Anisotropic two-photon Rabi model with a Stark term and a Kerr term: which of two sectors lies lower

A doublet (σz = ±1, σ₊ = σ₋† = |↑⟩⟨↓|) couples to an untruncated oscillator a. In units of a's quantum,
H = a†a + 0.25σz + 0.25σz a†a + 0.05a†²a² + 0.1(a²σ₊ + a†²σ₋) + 0.3(a†²σ₊ + a²σ₋).
E₁ is the lowest energy among the states that H connects to |0,↓⟩ (no quanta), and E₂ the same for |1,↓⟩. Enclose E₂ − E₁.

Bounds are rounded outwards (lower ones down, upper ones up), and pivots are rounded down. Gaps come from the printed numbers.

First sector. a²σ₊ annihilates |0,↓⟩, and a†²σ₊ and a†²σ₋ alternately generate |0,↓⟩, |2,↑⟩, |4,↓⟩, |6,↑⟩, |8,↓⟩, …. In this chain d(n) = ⟨n|H|n⟩ and β(n) = ⟨n−1|H|n⟩², counting sites from 0.
|4j,↓⟩: d(2j) = 4j − 0.25 − 0.25(4j) + 0.05(4j)(4j−1) = 0.8j² + 2.8j − 0.25, β(2j) = 0.01(4j)(4j−1).
|4j+2,↑⟩: d(2j+1) = (4j+2) + 0.25 + 0.25(4j+2) + 0.05(4j+2)(4j+1) = 0.8j² + 5.6j + 2.85, β(2j+1) = 0.09(4j+2)(4j+1).
Thus d = −0.25, 2.85, 3.35, 9.25, 8.55, 17.25, 15.35, 26.85, … and β = 0, 0.18, 0.12, 2.7, 0.56, 8.1, 1.32, 16.38, ….

Second sector. a²σ₊ annihilates |1,↓⟩, and a†²σ₊ and a†²σ₋ alternately generate |1,↓⟩, |3,↑⟩, |5,↓⟩, |7,↑⟩, |9,↓⟩, ….
|4j+1,↓⟩: d(2j) = (4j+1) − 0.25 − 0.25(4j+1) + 0.05(4j+1)(4j) = 0.8j² + 3.2j + 0.5, β(2j) = 0.01(4j+1)(4j).
|4j+3,↑⟩: d(2j+1) = (4j+3) + 0.25 + 0.25(4j+3) + 0.05(4j+3)(4j+2) = 0.8j² + 6j + 4.3, β(2j+1) = 0.09(4j+3)(4j+2).
Thus d = 0.5, 4.3, 4.5, 11.1, 10.1, 19.5, 17.3, 29.5, … and β = 0, 0.54, 0.2, 3.78, 0.72, 9.9, 1.56, 18.9, ….

In the first sector, ψ = (20, −3) has Σψ² = 409 and Σdψ² = −100 + 25.65 = −74.35, and the links subtract 2(60√0.18) ≥ 50.91, so ⟨H⟩ ≤ (−74.35 − 50.91)/409 ≤ −0.306. For any weight q > 0, a link can lower the energy by at most qψ(n)² + (β/q)ψ(n−1)², by a completed square. So H ≥ diag R, with R(n) = d(n) − q(n) − β(n+1)/q(n+1) and q(0) = 0. In the second sector, q(2j) = 0.625(4j+1) and q(2j+1) = 1.5(4j+3) give, for n ≥ 1,
R(2j) = 0.8j² + 3.2j + 0.5 − 0.625(4j+1) − 0.06(4j+2) = 0.8j² + 0.46j − 0.245,
R(2j+1) = 0.8j² + 6j + 4.3 − 1.5(4j+3) − 0.016(4j+4) = 0.8j² − 0.064j − 0.264.
Beyond site 3, R(n) ≥ R(5) = 2.808 ≥ x = 0.36, so there the pivots of H − x, eliminated inwards by p(n) = d(n) − x − β(n+1)/p(n+1), are at least q(n). From q(4) = 5.625, rounding down:
p(3): 10.74 − 0.72/5.625 → 10.612
p(2): 4.14 − 3.78/10.612 → 3.783
p(1): 3.94 − 0.2/3.783 → 3.887
p(0): 0.14 − 0.54/3.887 → 0.001
All are positive, so E₂ ≥ 0.36 > −0.306 ≥ E₁.

Conversely, for E₂, ψ = (50, −9, 1) has Σψ² = 2582 and Σdψ² = 1250 + 348.3 + 4.5 = 1602.8, and the links subtract 2(450√0.54 + 9√0.2) ≥ 669.4, so ⟨H⟩ ≤ (1602.8 − 669.4)/2582 ≤ 0.362. For E₁, q(2j) = 0.8(4j) and q(2j+1) = 1.5(4j+2) give
R(2j) = 0.8j² + 2.8j − 0.25 − 0.8(4j) − 0.06(4j+1) = 0.8j² − 0.64j − 0.31,
R(2j+1) = 0.8j² + 5.6j + 2.85 − 1.5(4j+2) − 0.0125(4j+3) = 0.8j² − 0.45j − 0.1875.
Beyond site 3, R(n) ≥ R(4) = 1.61 ≥ x = −0.309, and from q(4) = 6.4:
p(3): 9.559 − 0.56/6.4 → 9.471
p(2): 3.659 − 2.7/9.471 → 3.373
p(1): 3.159 − 0.12/3.373 → 3.123
p(0): 0.059 − 0.18/3.123 → 0.001
Hence 0.666 ≤ E₂ − E₁ ≤ 0.362 + 0.309 = 0.671.

With more digits, and the two gaps' sum relative to the splitting of about 0.669:
last site kept | E₁ | E₂ | both gaps/splitting | decided | time
1 | [−0.30769, −0.30701] | [0.3606, 0.3629] | 0.0045 | yes | 8 ms
2 | [−0.307657, −0.307603] | [0.36104, 0.36120] | 3.2e-4 | yes | 7 ms
3 | [−0.30765401, −0.30765350] | [0.3610426, 0.3610448] | 4.1e-6 | yes | 7 ms
So 0.6686961 ≤ E₂ − E₁ ≤ 0.6686989 from the last row, against 0.75 without the coupling. The last row's upper states have ⟨a†a⟩ ≈ 0.0371 and ⟨σz⟩ ≈ −0.964, against ⟨a†a⟩ ≈ 1.07 and ⟨σz⟩ ≈ −0.931 (uncertified).

With the couplings scaled by λ:
λ | E₂ − E₁
0.25 | [0.744, 0.745]
0.5 | [0.729, 0.730]
0.75 | [0.703, 0.704]
1 | [0.668, 0.669]
1.25 | [0.625, 0.626]
1.5 | [0.573, 0.574]
2 | [0.448, 0.449]